Consistent marginals for the spin-1 XXZ ladder with unequal legs, and with single-ion anisotropy

Each cell n ∈ ℤ has spins aₙ and bₙ of length 1 (ħ = 1), and

H = Σₙ [aˣₙaˣₙ₊₁ + aʸₙaʸₙ₊₁ − 0.5 aᶻₙaᶻₙ₊₁ + 0.75 (bˣₙbˣₙ₊₁ + bʸₙbʸₙ₊₁) − 0.375 bᶻₙbᶻₙ₊₁ + 0.25 (aˣₙbˣₙ + aʸₙbʸₙ) − 0.125 aᶻₙbᶻₙ + (aᶻₙ)² + (bᶻₙ)²].

Bound the ground-state energy per cell, e, by requiring a cluster's density matrix to look translation invariant.

Gaps and percentages come from the printed, rounded numbers, unless stated otherwise.

On the consecutive sites a₁, b₁, a₂, b₂, a₃ (written a₁…a₃), sharing each term equally among its copies gives

K = (1/2) [aˣ₁aˣ₂ + aʸ₁aʸ₂ + aˣ₂aˣ₃ + aʸ₂aʸ₃ + (bᶻ₁)² + (bᶻ₂)²] − (1/4) (aᶻ₁aᶻ₂ + aᶻ₂aᶻ₃) + (3/4) (bˣ₁bˣ₂ + bʸ₁bʸ₂) − (3/8) bᶻ₁bᶻ₂ + (1/8) (aˣ₁bˣ₁ + aʸ₁bʸ₁ + aˣ₂bˣ₂ + aʸ₂bʸ₂) − (1/16) (aᶻ₁bᶻ₁ + aᶻ₂bᶻ₂) + (1/3) [(aᶻ₁)² + (aᶻ₂)² + (aᶻ₃)²],

whose translates add up to H. The lowest sectors of K begin at −1.4362 for total Sᶻ = 0 (51 states), −1.309 for ±1 (45) and −1.001 for ±2 (30). So e ≥ −1.4362 (bounds are verified and rounded outwards). Averaged over translations, the true state has the same reduced density matrix (marginal) on a₁b₁a₂ and a₂b₂a₃, and minimizing ⟨K⟩ under that condition raises the bound to −1.4162. To see what matters, each row below requires one more operator to have the same mean on all its copies in the cluster. Each was picked for its gain and simplicity, from up to 13 tried at that step.

operator | copies' means in the previous optimal density matrix | e ≥ | part of the full gain so far | lost if only this row is dropped (from unrounded values)
(aᶻₙ)² | 0.29, 0.35, 0.26 | −1.4199 | 82% | 93%
aˣₙbˣₙ + aʸₙbʸₙ | −0.757, −0.692 | −1.4182 | 90% | 5%
(bᶻₙ)² | 0.265, 0.279 | −1.4168 | 97% | 1%
aᶻₙbᶻₙ | −0.026, −0.029 | −1.4167 | 98% | 1%
bᶻₙaᶻₙ₊₁ | −0.022, −0.024 | −1.4167 | 98% | 0.7%
aˣₙaˣₙ₊₁ + aʸₙaʸₙ₊₁ | −1.101, −1.106 | −1.4166 | 98% | 0.6%

The multipliers of these conditions add terms that cancel between translates. Rounded, they give the certificate

K′ = 0.5 (aˣ₁aˣ₂ + aʸ₁aʸ₂) + 0.5 (aˣ₂aˣ₃ + aʸ₂aʸ₃) − 0.25 aᶻ₁aᶻ₂ − 0.25 aᶻ₂aᶻ₃ + 0.75 (bˣ₁bˣ₂ + bʸ₁bʸ₂) − 0.375 bᶻ₁bᶻ₂ + 0.25 (aˣ₂bˣ₂ + aʸ₂bʸ₂) + 0.1 aᶻ₁bᶻ₁ − 0.225 aᶻ₂bᶻ₂ + 0.2 (aᶻ₁)² + 0.7 (aᶻ₂)² + 0.1 (aᶻ₃)² + 0.4 (bᶻ₁)² + 0.6 (bᶻ₂)² + 0.1 bᶻ₁aᶻ₂ − 0.1 bᶻ₂aᶻ₃.

The lowest sectors of K′ begin at −1.41762 for total Sᶻ = 0, −1.321 for ±1 and −1.056 for ±2. So e ≥ −1.4177. The last row's −1.4166 uses the multipliers before rounding, and the full −1.4162 uses all the conditions, in separate certificates.

Matrix-product states of bond dimension χ give e ≤ −1.185 (χ = 2), −1.229 (χ = 4), −1.239 (χ = 8) and −1.241 (χ = 16 to 32). The best product state found has −1.127, so the correlation energy is about 0.114. The table's three lower bounds impose no condition, equal means for the terms of H, and equal marginals. The gap from the third to −1.241 is given relative to the correlation energy.

best cluster tried of each length | states | no condition | terms of H | marginals | gap | time
a₁…b₂ | 81 | −1.515 | −1.515 | −1.515 | 240% | 0.4 s
a₁…a₃ | 243 | −1.4362 | −1.4167 | −1.4162 | 154% | 0.2 s
a₁…b₃ | 729 | −1.378 | −1.347 | −1.347 | 93% | 0.9 s

Hence −1.347 ≤ e ≤ −1.241. The lower bound comes from the marginals on a₁…b₃, by a separate certificate that is not printed. On a₁…b₃, operators outside H add nothing to the digits of −1.347.

uncertified mean (a selection) | optimum on 5 spins | on 6 | trial state
aˣₙaˣₙ₊₁ + aʸₙaʸₙ₊₁ | −1.104 | −1.096 | −1.028
aᶻₙaᶻₙ₊₁ | −0.136 | −0.126 | −0.084
bˣₙbˣₙ₊₁ + bʸₙbʸₙ₊₁ | −1.164 | −1.051 | −0.991
bᶻₙbᶻₙ₊₁ | −0.197 | −0.110 | −0.075
aˣₙbˣₙ + aʸₙbʸₙ | −0.708 | −0.804 | −0.887
aᶻₙbᶻₙ | −0.025 | −0.032 | −0.025
(aᶻₙ)² | 0.322 | 0.332 | 0.355
(bᶻₙ)² | 0.272 | 0.299 | 0.323

The optimum has entropy under 0.01 bits on a₁…a₃ but 1.95 on a₁b₁a₂, a drop that no translation-invariant state can have. On a₁…b₃ the drop is 1.9 bits.

With coefficient g on O = (aᶻₙ)² + (bᶻₙ)², equal marginals within a₁…b₃ and freshly optimized trial states with χ ≤ 16 give:

g | e ≥ | e ≤ | product state | gap | ⟨O⟩ at the optimum | in the trial state
0.25 | −1.902 | −1.827 | −1.758 | 109% | 0.844 | 0.882
0.5 | −1.699 | −1.615 | −1.532 | 101% | 0.776 | 0.816
1 | −1.347 | −1.241 | −1.127 | 93% | 0.631 | 0.678
1.5 | −1.069 | −0.939 | −0.786 | 85% | 0.482 | 0.526
2 | −0.861 | −0.723 | −0.507 | 64% | 0.355 | 0.333